Three lower bounds compared for a cosh-type well on the line

(a) A particle on the line has H = −d²/dx² + V with V = cosh⁴x + (1/2) cosh²x (ħ²/2m = 1). E₀ is its lowest energy. Bound E₀ by a solvable potential, by a factorization and by Temple's inequality.
(b) As in (a), with V = cosh⁴x + 4 cosh²x.

Bounds are rounded outwards (lower ones down, upper ones up), and energy variances are rounded up. Gaps, percentages and ratios of misses come from the rounded numbers as printed.

(a) The ground state has no node, so work among even states. Put y = sech²x ∈ (0, 1], so that y′ = −2y tanh x, tanh²x = 1 − y and V = 1/y² + 1/(2y).

The Pöschl–Teller potential V₀ = −6y has levels eₙ = −(2 − 2n)² for n < 1, and a continuum from 0. Since
  y²(V − V₀ − 83/12) = 1 + y/2 − 83y²/12 + 6y³ = (y − 3/4)²(13/12 + 6y) + (y − 5/8)² ≥ 0
min–max gives E₀ ≥ −4 + 83/12 = 35/12.

For real W(x), integrating ‖ψ′ + Wψ‖² by parts gives H = A†A + U, with A = d/dx + W and U = V + W′ − W². As A†A ≥ 0, E₀ ≥ inf U, and a number lies under U if the difference can be written with no negative term. With W = (a/y + b) tanh x, U = (1 − a²)/y² + (a² − 2ab + 2a + 1/2)/y + 2ab − b² − a + (b² + b)y, and inf U is largest near a = 1.00 and b = 1.04. For W = (1/y + 1) tanh x,
  W′ = 2/y − 1 + y and W² = 1/y² + 1/y − 1 − y
  U = 3/(2y) + 2y
  y(U − 31/9) = 3/2 − 31y/9 + 2y² = 2(y − 31/36)² + 11/648 ≥ 0
so E₀ ≥ 31/9 > 3.44.

Let E₁ be the next level in this sector. The Pöschl–Teller potential V₀ = −20y has levels eₙ = −(4 − 2n)² for n < 2, and a continuum from 0. Since
  y²(V − V₀ − 119/8) = 1 + y/2 − 119y²/8 + 20y³ = (y − 1/2)²(2 + 20y) + (25/8)(y − 2/5)² ≥ 0
min–max gives E₁ ≥ −4 + 119/8 = 87/8. If E₁ ≥ ρ, then (H − E₀)(H − ρ) ≥ 0, so a state of mean energy η < ρ and variance σ² gives Temple's bounds η − σ²/(ρ − η) ≤ E₀ ≤ η.

For ψ = φ = (sech x)^(9/2), (H + 81/4)ψ = (1/y² + 1/(2y) + 99y/4)φ. Averaging over the normalized φ², ⟨yⁿ⁺¹⟩/⟨yⁿ⟩ = (2n + 9)/(2(n + 5)), so ⟨1/y⁴⟩ = 128/35, ⟨1/y³⟩ = 64/35, ⟨1/y²⟩ = 48/35, ⟨1/y⟩ = 8/7, ⟨y⟩ = 9/10 and ⟨y²⟩ = 33/40. Then
  (ψ, (H + 81/4)ψ) = ⟨1/y² + 1/(2y) + 99y/4⟩ = 48/35 + 4/7 + 891/40 = 6781/280
  ‖(H + 81/4)ψ‖² = ⟨1/y⁴ + 1/y³ + 1/(4y²) + 99/(2y) + 99/4 + 9801y²/16⟩ = 128/35 + 64/35 + 12/35 + 396/7 + 99/4 + 323433/640 = 379209/640
so η = −81/4 + 6781/280 = 1111/280 and σ² = 379209/640 − (6781/280)² < 6.01. Thus E₀ ≥ 1111/280 − 6.01/(87/8 − 1111/280) > 3.09.

So 3.44 ≤ E₀ ≤ 3.97, a gap of 26% of the zero-point energy (2.07). Numerically (uncertified) E₀ ≈ 3.571. On the same scale the lower bounds 2.91, 3.44 and 3.09 miss it by 32%, 6.3% and 23%, and the upper by 19%. Here the factorization comes 0.481/0.131 ≈ 3.7 times closer than Temple's inequality.

(b) Put y = sech²x ∈ (0, 1], so that y′ = −2y tanh x, tanh²x = 1 − y and V = 1/y² + 4/y.

The Pöschl–Teller potential V₀ = −35y/4 has levels eₙ = −(5/2 − 2n)² for n < 5/4, and a continuum from 0. Since
  y²(V − V₀ − 27/2) = 1 + 4y − 27y²/2 + 35y³/4 = (y − 17/20)²(11/8 + 35y/4) + 21/3200 + y/64 ≥ 0
min–max gives E₀ ≥ −25/4 + 27/2 = 29/4.

With W = (a + by) tanh x, U = 1/y² + 4/y − a² + (a² − 2ab + a − 2b)y + (2ab − b² + 3b)y² + b²y³, and inf U is largest near a = 4.46 and b = −1.79. For W = (13/3 − 5y/3) tanh x,
  W′ = 23y/3 − 5y² and W² = 169/9 − 299y/9 + 155y²/9 − 25y³/9
  U = 1/y² + 4/y − 169/9 + 368y/9 − 200y²/9 + 25y³/9
  y²(U − 191/25) = 1 + 4y − 5944y²/225 + 368y³/9 − 200y⁴/9 + 25y⁵/9 = (y − 7/10)²[(1 − y)[y(140/9 − 25y/9) + 61/36] + 83/300] + (1537/45000 − 583y/18000) ≥ 0
so E₀ ≥ 191/25 = 7.64.

The Pöschl–Teller potential V₀ = −30y has levels eₙ = −(5 − 2n)² for n < 5/2, and a continuum from 0. Since
  y²(V − V₀ − 215/8) = 1 + 4y − 215y²/8 + 30y³ = (y − 1/2)²(2 + 30y) + (9/8)(y − 2/3)² ≥ 0
min–max gives E₁ ≥ −9 + 215/8 = 143/8.

For ψ = φ = (sech x)^(9/2), (H + 81/4)ψ = (1/y² + 4/y + 99y/4)φ. Averaging over the normalized φ², ⟨yⁿ⁺¹⟩/⟨yⁿ⟩ = (2n + 9)/(2(n + 5)), so ⟨1/y⁴⟩ = 128/35, ⟨1/y³⟩ = 64/35, ⟨1/y²⟩ = 48/35, ⟨1/y⟩ = 8/7, ⟨y⟩ = 9/10 and ⟨y²⟩ = 33/40. Then
  (ψ, (H + 81/4)ψ) = ⟨1/y² + 4/y + 99y/4⟩ = 48/35 + 32/7 + 891/40 = 7901/280
  ‖(H + 81/4)ψ‖² = ⟨1/y⁴ + 8/y³ + 16/y² + 99/(2y) + 198 + 9801y²/16⟩ = 128/35 + 512/35 + 768/35 + 396/7 + 198 + 323433/640 = 102421/128
so η = −81/4 + 7901/280 = 2231/280 and σ² = 102421/128 − (7901/280)² < 3.92. Thus E₀ ≥ 2231/280 − 3.92/(143/8 − 2231/280) > 7.57.

So 7.64 ≤ E₀ ≤ 7.97, a gap of 12% of the zero-point energy (2.81). Numerically (uncertified) E₀ ≈ 7.811. On the same scale the lower bounds 7.25, 7.64 and 7.57 miss it by 20%, 6.1% and 8.6%, and the upper by 5.7%. Here the factorization comes 0.241/0.171 ≈ 1.4 times closer than Temple's inequality.